Bottom of the lowest band, from local energies, in a centred rectangular lattice with plane group c2mm

A particle in the infinite continuum has H = −∇² + V, where

V = −0.4 C₁ + 0.2 C₂
C₁ = cos x cos y
C₂ = cos 2y

The coordinates are the phases bᵢ·r of the conventional cell's reciprocal basis, so ∇² = ∂x² + 0.75∂y², with energies in units of ħ²b₁²/2m. Reciprocal vectors G = (h, j) have integer entries with h + j even, and |G|² = h² + 0.75j². Bound the least energy E₀, which is measured from V's mean.

Bounds are rounded outwards (lower ones down, upper ones up). Percentages come from the printed numbers.

Term by term V ≥ −(0.4×1 + 0.2×1) = −0.6, and subdividing the cell proves V ≥ v = −0.301. To improve on E₀ ≥ −0.301, write H = (∇ + ∇S)†·(∇ + ∇S) + ε, with S real and periodic. Here ε = V + ∇²S − |∇S|² is the local energy of exp(−S). The first term is nonnegative and annihilates exp(−S), so min ε ≤ E₀ ≤ max ε (Barta).

Build S from C₁ and C₂. Each symmetrized wave C below has −∇²C = tC, so its coefficient in ∇Cᵢ·∇Cⱼ is that in CᵢCⱼ times (tᵢ + tⱼ − t)/2.

wave | t | size at most
C₁ | 1.75 | 1
C₂ | 3 | 1
C₃ = cos 2x | 4 | 1
C₄ = cos 2x cos 2y | 7 | 1
C₅ = cos x cos 3y | 7.75 | 1
C₆ = cos 4y | 12 | 1

C₁² = 1/4 + (1/4) C₂ + (1/4) C₃ + (1/4) C₄, so |∇C₁|² = 7/16 + (1/16) C₂ − (1/16) C₃ − (7/16) C₄
C₁C₂ = (1/2) C₁ + (1/2) C₅, so ∇C₁·∇C₂ = (3/4) C₁ − (3/4) C₅
C₂² = 1/2 + (1/2) C₆, so |∇C₂|² = 3/2 − (3/2) C₆

For S = s₁C₁ + s₂C₂, ε has mean −0.4375 s₁² − 1.5 s₂², and its terms include C₁ times −0.4 − 1.75 s₁ − 1.5 s₁s₂ and C₂ times 0.2 − 3 s₂ − 0.0625 s₁².

The coefficients −8/35 and 1/15 would make ∇²S cancel V. Tuned for a term-by-term estimate, S = −0.21 C₁ + 0.066 C₂ gives
ε = −0.02582775 − 0.01171 C₁ − 0.00075625 C₂ + 0.00275625 C₃ + 0.01929375 C₄ − 0.02079 C₅ + 0.006534 C₆.
The waves add up to at most 0.06185 in size, so E₀ ≥ −0.0877.

Tuned for the true minimum, S = −0.2 C₁ + 0.063 C₂ gives
ε = −0.0234535 − 0.0311 C₁ + 0.0085 C₂ + 0.0025 C₃ + 0.0175 C₄ − 0.0189 C₅ + 0.0059535 C₆.
Subdivision proves −0.0459 ≤ ε ≤ 0.062 everywhere.

Since min ε is concave in S, it can be maximized numerically, and then proved by subdivision. The listed waves join S in order of their terms' sizes in the last ε above. The shortfall is measured from the upper end of −0.02670908 ≤ E₀ ≤ −0.02670907, which Ritz's method and a Schur complement give in 503 fully symmetric functions (the ground state is positive, so it has that symmetry).

waves in S | rounded coefficients of C₁, C₂ | E₀ ≥ | relative shortfall | time
C₁ and C₂ | −0.20, 0.062 | −0.0452 | 69% | 36 ms
+ C₄, C₅ | −0.21, 0.064 | −0.0338 | 27% | 29 ms
+ C₃, C₆ | −0.21, 0.065 | −0.0281 | 5.2% | 50 ms
+ 6 more from the previous row's ε | −0.22, 0.065 | −0.026789 | 0.30% | 0.1 s
+ 12 more from the previous row's ε | −0.22, 0.065 | −0.02670999 | 0.0034% | 0.3 s

The dual of the first row minimizes the energy over densities subject only to the uncertainty relation ⟨−∇²⟩ ≥ (49/64) ⟨C₁⟩²/⟨7/16 + (1/16) C₂ − (1/16) C₃ − (7/16) C₄⟩ and those for other mixtures of C₁ and C₂. These means are uncertified:

mean of | relaxed density | ground state
C₁ | 0.17 | 0.10
C₂ | −0.065 | −0.054
−∇² | 0.035 | 0.024

Second-order perturbation theory gives −0.4²×(1/4)/1.75 − 0.2²×(1/2)/3 ≈ −0.02952, which is provably too low, by about 11% of |E₀|.